# Second-order perturbation theory made rigorous with dressed annihilators: one S–H σ bond and two lone pairs of the molecule C=CC(=C)S

The molecule C₄H₆S (SMILES C=CC(=C)S, with its heavy atoms numbered from the left). Bond lengths in Å: S–H11 1.33. We keep 6 electrons in 4 localized RHF/6-31G orbitals, and freeze the other 40. Filled in the mean field: 1 = σ(S–H11), 2 = sp(S), 3 = p(S). Empty: 4 = σ*(S–H11).

H = Σ h_pq E_pq + ½ Σ (pq|rs) (E_pq E_rs − δ_qr E_ps), where E_pq = a†_p↑ a_q↑ + a†_p↓ a_q↓. It is defined by these rounded integrals, in units of 10 millihartree, with h_pq = h_qp and (pq|rs) = (qp|rs) = (rs|pq). Any others are zero.
h11 = −280, h22 = −278, h33 = −242, h44 = −204, h12 = −22, h14 = −24, h24 = −9
(11|11) = 61, (11|22) = 37, (11|33) = 39, (11|44) = 55, (22|22) = 58, (22|33) = 45, (22|44) = 39, (33|33) = 46, (33|44) = 38, (44|44) = 54
(12|12) = 2, (13|13) = 3, (14|14) = 14, (23|23) = 8, (24|24) = 5, (34|34) = 2
(11|12) = 3, (11|14) = −5, (11|24) = 6, (22|14) = 9, (22|24) = −2, (33|12) = 2, (33|14) = 7, (33|24) = 1, (44|12) = 2, (44|14) = −6, (44|24) = 4
(12|14) = 2, (12|24) = 3, (13|23) = 2, (13|34) = 2, (14|24) = −2, (23|34) = 1

Proved bounds are rounded outwards, and the gaps between them come from the printed numbers. Means, estimates and other approximate numbers below are rounded one at a time, so a list of them can miss its exact total in the last digit, and one that shows as zero may just be small.

The aim is to bound the lowest energy E of 6 electrons from below. The plan, which follows Hastings, is to square operators that annihilate the ground state to first order in the repulsion. Write E12 for E_pq with p = 1 and q = 2, n1 = E11, T12 = E12 + E21, a1 = a_1↑ and |A|² = A†A.

## Normal order about the mean field

The mean-field determinant Φ = |2220⟩ has the energy −977, which is worked out below. Let i and j run over its filled orbitals and a and b over its empty ones, and count holes and excited electrons by x1 = 2 − n1, x2 = 2 − n2, x3 = 2 − n3 and x4 = n4. Then
H = −977 + F + V + V† + W,
where V = ½ Σ (ia|jb) E_ai E_bj excites two electrons:
V = 7 E41² − 2 E41E42 + 2.5 E42² + E43²
W is the rest of the repulsion, written with operators X_pq (p ≤ q) that give zero on Φ: the de-excitations E_ia, the T_ij and T_ab, and δn_p, which is n_p less its value in Φ. It is Σ (pq|rs) X_pq† X_rs, with a factor ½ on each term in which neither X is a de-excitation. That leaves a one-electron operator F. It is the Fock operator, measured from Φ,
72 x1 + 66 x2 + 39 x3 + 39 x4 − 17 T12 − 2 T14
less the self-repulsion that W gives to a single hole or excited electron, which is ½ Σ_k (ik|kj) or ½ Σ_c (ac|cb), summed over the orbitals on its own side:
F = 39 x1 + 32 x2 + 10.5 x3 + 12 x4 − 14.5 T12 − 2 T14

## A trial state

H is small enough to diagonalize numerically, so we use the ground state and its energy to choose a short trial state, allowing up to seven configurations and 26 determinants in all. For an upper bound, mix these configurations, where |↑↓22⟩ means a†_1↑ a†_2↓ a†_3↑ a†_3↓ a†_4↑ a†_4↓ acting on the vacuum, and so on:
φ1 = |2220⟩
φ2 = |0222⟩
φ3 = |↑↓22⟩ − |↓↑22⟩
φ4 = |2022⟩
φ5 = |↑22↓⟩ − |↓22↑⟩
The determinant |2220⟩ has the energy −2·280 − 2·278 − 2·242 + 61 + 58 + 46 + 4·37 + 4·39 + 4·45 − 2·2 − 2·3 − 2·8 = −977. By the Slater–Condon rules, the lower triangle of ⟨φi|H + 977|φj⟩ is
φ1: 0
φ2: 14, 145
φ3: 4, −28, 280
φ4: 5, 2, −22, 176
φ5: −4, −6, 8, −6, 168
Take ψ = 100 φ1 − 10 φ2 − 3 φ3 − 3 φ4 + 2 φ5. Then ⟨ψ|H + 977|ψ⟩ = −17464 and ⟨ψ|ψ⟩ = 10135, so E ≤ −977 − 17464/10135 ≤ −978.72.

For comparison, second-order perturbation theory lowers the energy by Σ (ia|jb)(2 (ia|jb) − (ib|ja))/(ε_a + ε_b − ε_i − ε_j). With the diagonal of the Fock matrix as ε, and one term for each set of orbitals, that is 196/222 + 8/216 + 25/210 + 4/156 ≈ 1.06. It is an estimate, and not a bound in either direction.

## Dropping the rest of the repulsion

W gives zero on Φ, so dropping it costs nothing at first order. But it has to be nonnegative, and the factor ½, or the rounding of the integrals, can spoil that. Here T12² has the coefficient 1, |E24|² has 5 and each of their cross terms 3, whose square is more than the product. Add a little of some |X|², and pay for that out of F, using |E_ia|² ≤ x_i + x_a, δn_p² ≤ 2 x_p, and T_pq² ≤ 2 x_p + 2 x_q for two filled or two empty orbitals. Where W has some to spare, it can give to F instead, because an integer q has q² ≥ ±q. We tune these amounts numerically for the best bound, together with the weights of the squares in the next section.

Since the δn add up to zero, δn4 can be eliminated, and an exact Cholesky factorization of the coefficients then shows that
W + 1.3 δn2² + 3.8 δn3² + 1.4 δn4² + 2.3 T12² + 0.4 T13² + |E14|² + 0.1|E24|² + 0.3|E34|² − 1.2 δn1² ≥ 0.
The terms after W are at most 5.2 x1 + 7.3 x2 + 8.7 x3 + 4.2 x4, which comes out of F.

## Dressing the annihilators

To first order the ground state is (1 − ½ Σ t_iajb E_ai E_bj) Φ, for some amplitudes t. To that order it is annihilated by a_a + θ_a and by a_i† + θ_i, where
θ_a = Σ t_iajb a_i E_bj (summed over i, j, b) and θ_i = −Σ t_iajb a_a† E_bj (summed over a, j, b).
Square each of these with a weight w_p, and add its partner w_p |θ_p†|², and the same for spin down. The squares contain w_p x_p, which comes out of F. Their cross terms add up to exactly V + V† if
t_iajb = (ia|jb)/(w_i + w_a + w_j + w_b).
What remains is the anticommutator w_p (θ†θ + θθ†), in which the partner has cancelled the terms with six fermion operators. To bound it, expand θ = Σ c_m m, where each m is a different product of three operators that create holes or excited electrons. Each m†m + mm† is at most 1. If m and m′ have no factor in common, m† anticommutes with m′. If they share one or two factors, their cross terms are at most ½ |c c′| or |c c′| times the number of holes and excited electrons in the spin orbitals that they don't share.

The constants add up to the second-order formula with w_a in place of ε_a and −w_i in place of ε_i, so the weights should be as large as F allows. Its coefficients of x, after paying for W, are (33.8, 24.7, 1.8, 7.8). There are as many holes as excited electrons, so a chemical potential can move any amount from one side to the other. Only the sums w_i + w_a matter, and the tightest limit is about w3 + w4 ≤ 9.6. It can be worth exceeding a limit, but then the leftover one-electron operator goes negative, and that is paid for below. To avoid that, some must also be kept back for the cross terms, and a term b T_pq between two filled or two empty orbitals needs the amounts kept back from them to have a product of about b² or more. We alternate between tuning and adjusting what is kept back for the cross terms, and stop after three adjustments. Tuning the weights numerically, together with the changes to W, gives
w1 = 19, w2 = 7.1, w3 = 4.8, w4 = 4.8
The second-order formula then gives 196/47.6 + 8/35.7 + 25/23.8 + 4/19.2 ≈ 5.60.
With Σ for the sum over the two spins, and rounding up,
θ1 = −(14/47.6) a4†E41 + (2/35.7) a4†E42
19 Σ (θ1†θ1 + θ1θ1†) ≤ 3.41 + 0.32 x1 + 0.32 x2
θ2 = (2/35.7) a4†E41 − (5/23.8) a4†E42
7.1 Σ (θ2†θ2 + θ2θ2†) ≤ 0.68 + 0.09 x1 + 0.09 x2
θ3 = −(2/19.2) a4†E43
4.8 Σ (θ3†θ3 + θ3θ3†) ≤ 0.11
θ4 = (14/47.6) a1E41 − (2/35.7) a1E42 − (2/35.7) a2E41 + (5/23.8) a2E42 + (2/19.2) a3E43
4.8 Σ (θ4†θ4 + θ4θ4†) ≤ 1.42 + 0.76 x1 + 0.72 x2 + 0.31 x3

Subtracting all this leaves the one-electron operator
13.63 x1 + 16.47 x2 − 3.31 x3 + 3 x4 − 14.5 T12 − 2 T14
It is zero in Φ. Filling the lowest eigenvectors of its matrix, with their eigenvalues bounded in exact arithmetic, shows that it is never below −1.19. Hence
E ≥ −977 − 3.41 − 0.68 − 0.11 − 1.42 − 1.19 = −983.81

The lower bound is at most 5.09 below the upper bound. Evaluating each nonnegative part in ψ shows where that slack lies.

| part | slack |
| --- | --- |
| the squares of the dressed operators | 2.80 |
| their partners | 0.06 |
| the bounds on the anticommutators | 0.07 |
| the dropped W, and the bounds on the terms added to it | 0.89 |
| the leftover one-electron operator | 1.26 |
| rounding of the total and of the rows above | 0.01 |

We also tried keeping parts of |E14|² and |E24|² back from W and dressing them too, but tuning showed that little or nothing is worth keeping, so we stay with the simpler proof. For such a try we roughly estimate each de-excitation's gain, and take up to four, in the order of their orbitals, from those whose estimates are over 8% of the largest.

## Result

So −983.81 ≤ E ≤ −978.72 is proved for this Hamiltonian. The window is 5.09 wide (about 51 millihartree), against the 1.72 by which the upper bound lies below the mean-field determinant. Diagonalizing in floating point gives E ≈ −978.75, which isn't part of the proof.

# The same method for one C–H σ bond and one C–O σ bond of dimethoxymethane

Dimethoxymethane (C₃H₈O₂, SMILES COCOC, with its heavy atoms numbered from the left). Bond lengths in Å: O4–C5 1.42; C5–H13 1.09. We keep 4 electrons in 4 localized RHF/6-31G orbitals, and freeze the other 38. Filled in the mean field: 1 = σ(O4–C5), 2 = σ(C5–H13). Empty: 3 = σ*(O4–C5), 4 = σ*(C5–H13).

H = Σ h_pq E_pq + ½ Σ (pq|rs) (E_pq E_rs − δ_qr E_ps), where E_pq = a†_p↑ a_q↑ + a†_p↓ a_q↓. It is defined by these rounded integrals, in units of 10 millihartree, with h_pq = h_qp and (pq|rs) = (qp|rs) = (rs|pq). Any others are zero.
h11 = −251, h22 = −214, h33 = −150, h44 = −125, h12 = −13, h13 = 5, h14 = −3, h23 = 7, h24 = −16, h34 = 5
(11|11) = 80, (11|22) = 39, (11|33) = 68, (11|44) = 39, (22|22) = 69, (22|33) = 44, (22|44) = 64, (33|33) = 66, (33|44) = 44, (44|44) = 63
(12|12) = 1, (13|13) = 18, (14|14) = 1, (23|23) = 3, (24|24) = 16, (34|34) = 2
(11|12) = 2, (11|13) = 11, (11|23) = −4, (11|24) = 9, (11|34) = −2, (22|12) = 1, (22|13) = −9, (22|14) = 2, (22|23) = −1, (22|34) = −1, (33|12) = 1, (33|13) = 3, (33|23) = −2, (33|24) = 11, (33|34) = −1, (44|12) = 1, (44|13) = −8, (44|14) = 2, (44|24) = −2, (44|34) = −1
(12|13) = −1, (12|14) = 1, (12|23) = −2, (12|24) = 1, (12|34) = −1, (13|14) = −1, (13|24) = −3, (13|34) = −1, (14|23) = −1, (14|24) = −1, (14|34) = −2, (23|24) = −1, (23|34) = 2, (24|34) = 1

The aim is to bound the lowest energy E of 4 electrons from below.

## Normal order about the mean field

The mean-field determinant Φ = |2200⟩ has the energy −627, which is worked out below. Let i and j run over its filled orbitals and a and b over its empty ones, and count holes and excited electrons by x1 = 2 − n1, x2 = 2 − n2, x3 = n3 and x4 = n4. Then
H = −627 + F + V + V† + W,
where V = ½ Σ (ia|jb) E_ai E_bj excites two electrons:
V = 9 E31² − E31E41 − 3 E31E42 + 0.5 E41² − E41E32 − E41E42 + 1.5 E32² − E32E42 + 8 E42²
W is the rest of the repulsion, written with operators X_pq (p ≤ q) that give zero on Φ: the de-excitations E_ia, the T_ij and T_ab, and δn_p, which is n_p less its value in Φ. That leaves a one-electron operator F. It is the Fock operator, measured from Φ,
94 x1 + 68 x2 + 53 x3 + 64 x4 − 10 T12 − T23 + T24 + T34
less the self-repulsion that W gives to a single hole or excited electron, which is ½ Σ_k (ik|kj) or ½ Σ_c (ac|cb), summed over the orbitals on its own side:
F = 53.5 x1 + 33 x2 + 19 x3 + 31.5 x4 − 8.5 T12 − T23 + T24 + 2 T34

## A trial state

H is small enough to diagonalize numerically, so we use the ground state and its energy to choose a short trial state, allowing up to seven configurations and 26 determinants in all. For an upper bound, mix these configurations, where |2↑↓0⟩ means a†_1↑ a†_1↓ a†_2↑ a†_3↓ acting on the vacuum, and so on:
φ1 = |2200⟩
φ2 = |0220⟩
φ3 = |2002⟩
φ4 = |↑↑↓↓⟩ + |↑↓↑↓⟩ − 2|↑↓↓↑⟩ − 2|↓↑↑↓⟩ + |↓↑↓↑⟩ + |↓↓↑↑⟩
φ5 = |2020⟩
φ6 = |2↑↓0⟩ − |2↓↑0⟩
φ7 = |↑↓02⟩ − |↓↑02⟩
The determinant |2200⟩ has the energy −2·251 − 2·214 + 80 + 69 + 4·39 − 2·1 = −627. By the Slater–Condon rules, the lower triangle of ⟨φi|H + 627|φj⟩ is
φ1: 0
φ2: 18, 204
φ3: 16, 0, 172
φ4: 18, 12, 12, 2394
φ5: 3, 1, 2, −6, 207
φ6: −2, 2, 2, 12, −4, 166
φ7: 2, 0, −16, 12, 0, 4, 408
Take ψ = 200 φ1 − 17 φ2 − 18 φ3 − φ4 − 3 φ5 + 3 φ6 − 2 φ7. Then ⟨ψ|H + 627|ψ⟩ = −130783 and ⟨ψ|ψ⟩ = 40660, so E ≤ −627 − 130783/40660 ≤ −630.21.

For comparison, second-order perturbation theory lowers the energy by Σ (ia|jb)(2 (ia|jb) − (ib|ja))/(ε_a + ε_b − ε_i − ε_j). With the diagonal of the Fock matrix as ε, and one term for each set of orbitals, that is 324/294 + 2/305 + 28/279 + 1/316 + 2/290 + 9/242 + 2/253 + 256/264 ≈ 2.23.

## Dropping the rest of the repulsion

W gives zero on Φ, so dropping it costs nothing at first order. But it has to be nonnegative, and the factor ½, or the rounding of the integrals, can spoil that. Here |E14|² has the coefficient 1, T34² has 1 and each of their cross terms −2, whose square is more than the product. Add a little of some |X|², and pay for that out of F, using |E_ia|² ≤ x_i + x_a, δn_p² ≤ 2 x_p, and T_pq² ≤ 2 x_p + 2 x_q for two filled or two empty orbitals. Where W has some to spare, it can give to F instead, because an integer q has q² ≥ ±q.

Since the δn add up to zero, δn4 can be eliminated, and an exact Cholesky factorization of the coefficients then shows that
W + δn1² + 2.3 δn4² + T12² + 2.4|E14|² + 3.4|E23|² + 1.4 T34² − 3.1 δn2² − δn3² ≥ 0.
The terms after W are at most 6.4 x1 + 2.3 x2 + 5.2 x3 + 9.8 x4, which comes out of F.

## Dressing the annihilators

The constants add up to the second-order formula with w_a in place of ε_a and −w_i in place of ε_i, so the weights should be as large as F allows. Its coefficients of x, after paying for W, are (47.1, 30.7, 13.8, 21.7). Only the sums w_i + w_a matter, and the tightest limit is about w2 + w3 ≤ 44.5. It can be worth exceeding a limit, but then the leftover one-electron operator goes negative, and that is paid for below. Tuning the weights numerically, together with the changes to W, gives
w1 = 32, w2 = 13, w3 = 13, w4 = 22
The second-order formula then gives 324/90 + 2/99 + 28/80 + 1/108 + 2/89 + 9/52 + 2/61 + 256/70 ≈ 7.86.
With Σ for the sum over the two spins, and rounding up,
θ1 = −(18/90) a3†E31 + (1/99) a3†E41 + (3/80) a3†E42 + (1/99) a4†E31 − (1/108) a4†E41 + (1/80) a4†E32 + (1/89) a4†E42
32 Σ (θ1†θ1 + θ1θ1†) ≤ 2.73 + 0.29 x1 + 0.34 x2 + 0.51 x3 + 0.53 x4
θ2 = (1/80) a3†E41 − (3/52) a3†E32 + (1/61) a3†E42 + (3/80) a4†E31 + (1/89) a4†E41 + (1/61) a4†E32 − (16/70) a4†E42
13 Σ (θ2†θ2 + θ2θ2†) ≤ 1.52 + 0.22 x1 + 0.2 x2 + 0.48 x3 + 0.47 x4
θ3 = (18/90) a1E31 − (1/99) a1E41 − (3/80) a1E42 − (1/80) a2E41 + (3/52) a2E32 − (1/61) a2E42
13 Σ (θ3†θ3 + θ3θ3†) ≤ 1.2 + 0.31 x1 + 0.32 x2 + 0.17 x3 + 0.19 x4
θ4 = −(1/99) a1E31 + (1/108) a1E41 − (1/80) a1E32 − (1/89) a1E42 − (3/80) a2E31 − (1/89) a2E41 − (1/61) a2E32 + (16/70) a2E42
22 Σ (θ4†θ4 + θ4θ4†) ≤ 2.43 + 0.45 x1 + 0.44 x2 + 0.35 x3 + 0.31 x4

Subtracting all this leaves the one-electron operator
13.83 x1 + 16.4 x2 − 0.71 x3 − 1.8 x4 − 8.5 T12 − T23 + T24 + 2 T34
It is zero in Φ. Filling the lowest eigenvectors of its matrix, with their eigenvalues bounded in exact arithmetic, shows that it is never below −0.6. Hence
E ≥ −627 − 2.73 − 1.52 − 1.2 − 2.43 − 0.6 = −635.48

The lower bound is at most 5.27 below the upper bound.

| part | slack |
| --- | --- |
| the squares of the dressed operators | 2.91 |
| their partners | 0.06 |
| the bounds on the anticommutators | 0.11 |
| the dropped W, and the bounds on the terms added to it | 1.22 |
| the leftover one-electron operator | 0.96 |
| rounding of the total and of the rows above | 0.01 |

We also tried keeping parts of |E13|² and |E24|² back from W and dressing them too, but that raised the bound by only about 0.03, so we stay with the simpler proof.

## Result

So −635.48 ≤ E ≤ −630.21 is proved for this Hamiltonian. The window is 5.27 wide (about 53 millihartree), against the 3.21 by which the upper bound lies below the mean-field determinant. Diagonalizing in floating point gives E ≈ −630.32, which isn't part of the proof.

# The same method for 8 electrons in 5 orbitals of the molecule O[SeH](O)O

The molecule H₄O₃Se (SMILES O[SeH](O)O, with its heavy atoms numbered from the left). Bond lengths in Å: Se–O3 1.97; O3–H7 0.95. We keep 8 electrons in 5 localized RHF/def2-SVP orbitals, and freeze the other 54. Filled in the mean field: 1 = σ(O3–H7), 2 = σ(Se–O3), 3 = sp(O3), 4 = p(O3). Empty: 5 = σ*(O3–H7).

H = Σ h_pq E_pq + ½ Σ (pq|rs) (E_pq E_rs − δ_qr E_ps), where E_pq = a†_p↑ a_q↑ + a†_p↓ a_q↓. It is defined by these rounded integrals, in millihartree, with h_pq = h_qp and (pq|rs) = (qp|rs) = (rs|pq). Any others are zero.
h11 = −5135, h22 = −4905, h33 = −5142, h44 = −4915, h55 = −3696, h12 = −301, h13 = −280, h14 = 3, h15 = −954, h23 = −288, h24 = 4, h25 = −29, h34 = −13, h35 = 27, h45 = 5
(11|11) = 830, (11|22) = 556, (11|33) = 576, (11|44) = 631, (11|55) = 707, (22|22) = 755, (22|33) = 584, (22|44) = 630, (22|55) = 495, (33|33) = 865, (33|44) = 689, (33|55) = 524, (44|44) = 740, (44|55) = 552, (55|55) = 678
(12|12) = 37, (13|13) = 34, (14|14) = 55, (15|15) = 177, (23|23) = 40, (24|24) = 59, (25|25) = 23, (34|34) = 88, (35|35) = 37, (45|45) = 25
(11|12) = 50, (11|13) = 32, (11|14) = −1, (11|15) = 93, (11|23) = −24, (11|24) = −1, (11|25) = 28, (11|34) = 2, (11|35) = 48, (11|45) = 1, (22|12) = 37, (22|13) = −15, (22|14) = −1, (22|15) = 142, (22|23) = 48, (22|25) = 12, (22|34) = 1, (22|35) = −31, (22|45) = −1, (33|12) = −21, (33|13) = 31, (33|14) = −1, (33|15) = 165, (33|23) = 20, (33|24) = −1, (33|25) = −30, (33|34) = 3, (33|35) = −29, (33|45) = −2, (44|12) = 28, (44|13) = 28, (44|15) = 163, (44|23) = 27, (44|25) = 8, (44|34) = 4, (44|35) = −1, (44|45) = −1, (55|12) = 33, (55|13) = 13, (55|14) = −2, (55|15) = 29, (55|23) = −11, (55|24) = −1, (55|25) = 20, (55|34) = 2, (55|35) = 40, (55|45) = 1
(12|13) = −11, (12|15) = 10, (12|23) = −8, (12|25) = 24, (12|35) = 3, (13|15) = 25, (13|23) = −21, (13|25) = −2, (13|35) = 24, (14|24) = 27, (14|34) = 37, (14|45) = 29, (15|23) = 5, (15|25) = 2, (15|34) = 1, (15|35) = −14, (15|45) = −1, (23|25) = −11, (23|35) = −27, (23|45) = −1, (24|34) = 38, (24|35) = −1, (24|45) = 13, (25|34) = −1, (25|35) = 6, (34|35) = −1, (34|45) = 17, (35|45) = 1

The aim is to bound the lowest energy E of 8 electrons from below.

## Normal order about the mean field

The mean-field determinant Φ = |22220⟩ has the energy −22966, which is worked out below. Let i and j run over its filled orbitals and a and b over its empty ones, and count holes and excited electrons by x1 = 2 − n1, x2 = 2 − n2, x3 = 2 − n3, x4 = 2 − n4 and x5 = n5. Then
H = −22966 + F + V + V† + W,
where V = ½ Σ (ia|jb) E_ai E_bj excites two electrons:
V = 88.5 E51² + 2 E51E52 − 14 E51E53 − E51E54 + 11.5 E52² + 6 E52E53 + 18.5 E53² + E53E54 + 12.5 E54²
W is the rest of the repulsion, written with operators X_pq (p ≤ q) that give zero on Φ: the de-excitations E_ia, the T_ij and T_ab, and δn_p, which is n_p less its value in Φ. That leaves a one-electron operator F. It is the Fock operator, measured from Φ,
905 x1 + 746 x2 + 741 x3 + 477 x4 + 598 x5 − 206 T12 − 220 T13 − 2 T14 + 2 T15 − 241 T23 − T25 − T35 + T45
less the self-repulsion that W gives to a single hole or excited electron, which is ½ Σ_k (ik|kj) or ½ Σ_c (ac|cb), summed over the orbitals on its own side:
F = 427 x1 + 300.5 x2 + 227.5 x3 + 6 x4 + 259 x5 − 159.5 T12 − 174 T13 − 2.5 T14 + 2 T15 − 193.5 T23 − T25 + 3.5 T34 − T35 + T45

## A trial state

H is small enough to diagonalize numerically, so we use the ground state and its energy to choose a short trial state, allowing up to seven configurations and 26 determinants in all. For an upper bound, mix these configurations, where |↑2↓22⟩ means a†_1↑ a†_2↑ a†_2↓ a†_3↓ a†_4↑ a†_4↓ a†_5↑ a†_5↓ acting on the vacuum, and so on:
φ1 = |22220⟩
φ2 = |02222⟩
φ3 = |↑2↓22⟩ − |↓2↑22⟩
φ4 = |22022⟩
φ5 = |22202⟩
The determinant |22220⟩ has the energy −2·5135 − 2·4905 − 2·5142 − 2·4915 + 830 + 755 + 865 + 740 + 4·556 + 4·576 + 4·631 + 4·584 + 4·630 + 4·689 − 2·37 − 2·34 − 2·55 − 2·40 − 2·59 − 2·88 = −22966. By the Slater–Condon rules, the lower triangle of ⟨φi|H + 22966|φj⟩ is
φ1: 0
φ2: 177, 2040
φ3: 28, −424, 3764
φ4: 37, 34, −422, 2199
φ5: 25, 55, −74, 88, 1410
Take ψ = 100 φ1 − 9 φ2 − 2 φ3 − 2 φ4 − φ5. Then ⟨ψ|H + 22966|ψ⟩ = −175468 and ⟨ψ|ψ⟩ = 10094, so E ≤ −22966 − 175468/10094 ≤ −22983.3.

For comparison, second-order perturbation theory lowers the energy by Σ (ia|jb)(2 (ia|jb) − (ib|ja))/(ε_a + ε_b − ε_i − ε_j). With the diagonal of the Fock matrix as ε, and one term for each set of orbitals, that is 31329/3006 + 8/2847 + 392/2842 + 2/2578 + 529/2688 + 72/2683 + 1369/2678 + 2/2414 + 625/2150 ≈ 11.6.

## Dropping the rest of the repulsion

W gives zero on Φ, so dropping it costs nothing at first order. But it has to be nonnegative, and the factor ½, or the rounding of the integrals, can spoil that. Here T12² has the coefficient 18.5, |E25|² has 23 and each of their cross terms 24, whose square is more than the product. Add a little of some |X|², and pay for that out of F, using |E_ia|² ≤ x_i + x_a, δn_p² ≤ 2 x_p, and T_pq² ≤ 2 x_p + 2 x_q for two filled or two empty orbitals. Where W has some to spare, it can give to F instead, because an integer q has q² ≥ ±q.

Since the δn add up to zero, δn5 can be eliminated, and an exact Cholesky factorization of the coefficients then shows that
W + 10 δn5² + 3 T12² + 5 T13² + 2 T14² + 14 T23² + 20|E25|² + 28|E35|² + 6|E45|² − 17 δn1² − 5 δn4² ≥ 0.
The terms after W are at most 3 x1 + 54 x2 + 66 x3 + 5 x4 + 74 x5, which comes out of F.

## Dressing the annihilators

The constants add up to the second-order formula with w_a in place of ε_a and −w_i in place of ε_i, so the weights should be as large as F allows. Its coefficients of x, after paying for W, are (424, 246.5, 161.5, 1, 185). Only the sums w_i + w_a matter, and the tightest limit is about w4 + w5 ≤ 186. It can be worth exceeding a limit, but then the leftover one-electron operator goes negative, and that is paid for below. Tuning the weights numerically, together with the changes to W, gives
w1 = 380, w2 = 182, w3 = 63, w4 = 114, w5 = 63
The second-order formula then gives 31329/886 + 8/688 + 392/569 + 2/620 + 529/490 + 72/371 + 1369/252 + 2/303 + 625/354 ≈ 44.5.
With Σ for the sum over the two spins, and rounding up,
θ1 = −(177/886) a5†E51 − (2/688) a5†E52 + (14/569) a5†E53 + (1/620) a5†E54
380 Σ (θ1†θ1 + θ1θ1†) ≤ 30.8 + 2.3 x1 + 0.3 x2 + 2 x3 + 0.2 x4
θ2 = −(2/688) a5†E51 − (23/490) a5†E52 − (6/371) a5†E53
182 Σ (θ2†θ2 + θ2θ2†) ≤ 1 + 0.1 x1 + 0.2 x2 + 0.2 x3
θ3 = (14/569) a5†E51 − (6/371) a5†E52 − (37/252) a5†E53 − (1/303) a5†E54
63 Σ (θ3†θ3 + θ3θ3†) ≤ 2.9 + 0.3 x1 + 0.2 x2 + 0.5 x3 + 0.1 x4
θ4 = (1/620) a5†E51 − (1/303) a5†E53 − (25/354) a5†E54
114 Σ (θ4†θ4 + θ4θ4†) ≤ 1.2 + 0.1 x1 + 0.1 x3 + 0.1 x4
θ5 = (177/886) a1E51 + (2/688) a1E52 − (14/569) a1E53 − (1/620) a1E54 + (2/688) a2E51 + (23/490) a2E52 + (6/371) a2E53 − (14/569) a3E51 + (6/371) a3E52 + (37/252) a3E53 + (1/303) a3E54 − (1/620) a4E51 + (1/303) a4E53 + (25/354) a4E54
63 Σ (θ5†θ5 + θ5θ5†) ≤ 8.9 + 5.5 x1 + 2.4 x2 + 5.3 x3 + 2.4 x4

Subtracting all this leaves the one-electron operator
35.7 x1 + 61.4 x2 + 90.4 x3 − 115.8 x4 + 122 x5 − 159.5 T12 − 174 T13 − 2.5 T14 + 2 T15 − 193.5 T23 − T25 + 3.5 T34 − T35 + T45
It is zero in Φ. Filling the lowest eigenvectors of its matrix, with their eigenvalues bounded in exact arithmetic, shows that it is never below −1.1. Hence
E ≥ −22966 − 30.8 − 1 − 2.9 − 1.2 − 8.9 − 1.1 = −23011.9

The lower bound is at most 28.6 below the upper bound.

| part | slack |
| --- | --- |
| the squares of the dressed operators | 17.2 |
| their partners | 0.3 |
| the bounds on the anticommutators | 0.5 |
| the dropped W, and the bounds on the terms added to it | 7.9 |
| the leftover one-electron operator | 2.6 |
| rounding of the total and of the rows above | 0.1 |

We also tried keeping parts of |E15|² and |E35|² back from W and dressing them too, but tuning showed that little or nothing is worth keeping, so we stay with the simpler proof.

## Result

So −23011.9 ≤ E ≤ −22983.3 is proved for this Hamiltonian. The window is 28.6 millihartree wide, against the 17.3 by which the upper bound lies below the mean-field determinant. Diagonalizing in floating point gives E ≈ −22983.9, which isn't part of the proof.